The first heavy-hole miniband of a GaAs/AlGaAs superlattice with eight layers in 17.2 nm

At zero in-plane momentum, a heavy hole's envelope u(z) has H = −(d/dz) p (d/dz) + V, with p = (38.1/m) meV nm² for a relative mass m. These model layers repeat without end:

layer | material | d (nm) | V (meV) | m
1 | Al0.4Ga0.6As | 1 | 200 | 0.39
2 | GaAs | 2.5 | 0 | 0.35
3 | Al0.4Ga0.6As | 1.2 | 200 | 0.39
4 | GaAs | 4 | 0 | 0.35
5 | Al0.4Ga0.6As | 0.5 | 200 | 0.39
6 | GaAs | 3.5 | 0 | 0.35
7 | Al0.4Ga0.6As | 1 | 200 | 0.39
8 | GaAs | 3.5 | 0 | 0.35

Enclose miniband 1 for all Bloch vectors, in meV.

All bounds are rounded outwards (lower ones down, upper ones up). Widths, gaps and percentages come from the printed bounds.

A free (Neumann) cut lets u jump, so it can only lower the levels. A hard (Dirichlet) one forces u = 0, and can only raise them. Neither leaves any dependence on the Bloch vector. Cutting all eight interfaces leaves boxes with levels V + p(jπ/d)², from j = 0 if free and j = 1 if hard. Here p ≈ 97.7, 108.857, 97.7, 108.857, 97.7, 108.857, 97.7, 108.857 and pπ²/d² ≈ 964, 172, 670, 67.1, 3857, 87.7, 964, 87.7. Rounded outwards, the free levels start 0, 0 and the hard ones 68, 88.

Cutting through the middles of layers 1, 3, 5 and 7 leaves four wells.

between layers | lowest free levels ≥ | lowest hard levels ≤
1 and 3 | 45.33 | 86.72
3 and 5 | 21.79, 100.44 | 46.46, 185.80
5 and 7 | 24.56 | 59.63
7 and 1 | 29.91 | 54.12

Sorted, these put miniband 1 in [21.79, 46.46] and miniband 2 above 24.56, which doesn't separate them.

Each level is certified by a count. A layer's solution with end values u and w gives ⟨H − E⟩ = a(u² + w²) − 2buw, where q = √(|E − V|/p), a = pq cot qd and b = pq/sin qd (hyperbolic if E < V). Adding these forms gives an exact Schur complement, a cyclic matrix in which neighbouring interfaces couple by −b (the last by +b if u is antiperiodic). So the levels below E number Σ ⌊qd/π⌋, over layers with E > V, plus that matrix's negative pivots (Wittrick–Williams).

By Floquet theory the bottom of miniband 1 is the first periodic level. At E = 24.98, with p and q unrounded in the later columns:

layer | E − V | q | qd | a | b
1 | −175.02 | 1.3385 | 1.338 | 150.0729 | 73.6463
2 | 24.98 | 0.4790 | 1.198 | 20.4183 | 56.0014
3 | −175.02 | 1.3385 | 1.606 | 141.7305 | 54.6758
4 | 24.98 | 0.4790 | 1.916 | −18.7604 | 55.4184
5 | −175.02 | 1.3385 | 0.669 | 223.7192 | 181.5273
6 | 24.98 | 0.4790 | 1.677 | −5.5393 | 52.4398
7 | −175.02 | 1.3385 | 1.338 | 150.0729 | 73.6463
8 | 24.98 | 0.4790 | 1.677 | −5.5393 | 52.4398

From the interface before layer 1, the diagonal is 144.5336, 170.4912, 162.1488, 122.9701, 204.9588, 218.1799, 144.5336, 144.5336 and the corner entry −52.4398. These rounded entries have pivots 145, 133, 139, 101, 175, 29.5, 51.4, 0.022, of the same signs as the exact ones, so the count is 0 + 0 = 0 and the bottom is above 24.98.

The top of miniband 1 is the first antiperiodic level. At E = 25.3:

layer | E − V | q | qd | a | b
1 | −174.7 | 1.3373 | 1.337 | 149.986 | 73.682
2 | 25.3 | 0.4821 | 1.205 | 20.087 | 56.192
3 | −174.7 | 1.3373 | 1.605 | 141.635 | 54.713
4 | 25.3 | 0.4821 | 1.928 | −19.609 | 56.023
5 | −174.7 | 1.3373 | 0.669 | 223.669 | 181.551
6 | 25.3 | 0.4821 | 1.687 | −6.143 | 52.838
7 | −174.7 | 1.3373 | 1.337 | 149.986 | 73.682
8 | 25.3 | 0.4821 | 1.687 | −6.143 | 52.838

From the interface before layer 1, the diagonal is 143.843, 170.073, 161.722, 122.026, 204.060, 217.526, 143.843, 143.843 and the corner entry 52.838. These rounded entries have pivots 144, 132, 138, 100, 173, 26.7, 39.5, −1.1, of the same signs as the exact ones, so the count is 0 + 1 = 1 and the top is below 25.3.

Bisecting on the same count gives the levels for each choice of cut:

cut at | bottom ≥ | top ≤ | excess over the last row's width | time
every interface | 0 | 68 | 2.2×10⁴% | –
every barrier | 21.79 | 46.46 | 7832% | 0.2 s
middle of layer 1 only | 24.941 | 25.303 | 16% | 0.1 s on average
middle of layer 2 only | 24.903 | 25.394 | 58% | –
middle of layer 3 only | 23.81 | 26.60 | 797% | –
middle of layer 4 only | 22.0 | 32.6 | 3308% | –
middle of layer 5 only | 23.7 | 35.6 | 3726% | –
middle of layer 6 only | 22.29 | 31.05 | 2717% | –
middle of layer 7 only | 24.13 | 26.63 | 704% | –
middle of layer 8 only | 24.736 | 25.566 | 167% | –
no cut | 24.980 | 25.291 | – | 88 ms

The free cut in layer 5 loses about 1.3 at the bottom. Adding γu² just after it and subtracting γu² just before it changes nothing in the uncut crystal, but makes the bound 24.446 at γ = −4.4, 24.980 at γ = −8.8 and 23.064 at γ = −18 meV nm. These γ are chosen from the uncut crystal's edge state, as about half, once and twice its p(du/dz)/u ≈ −8.77 there.

With no cut, the bottom is also at most 24.981 and the top at least 25.290, so the width lies in [0.309, 0.311]. Miniband 2 starts in [35.616, 35.617], so the gap above lies in [10.325, 10.327].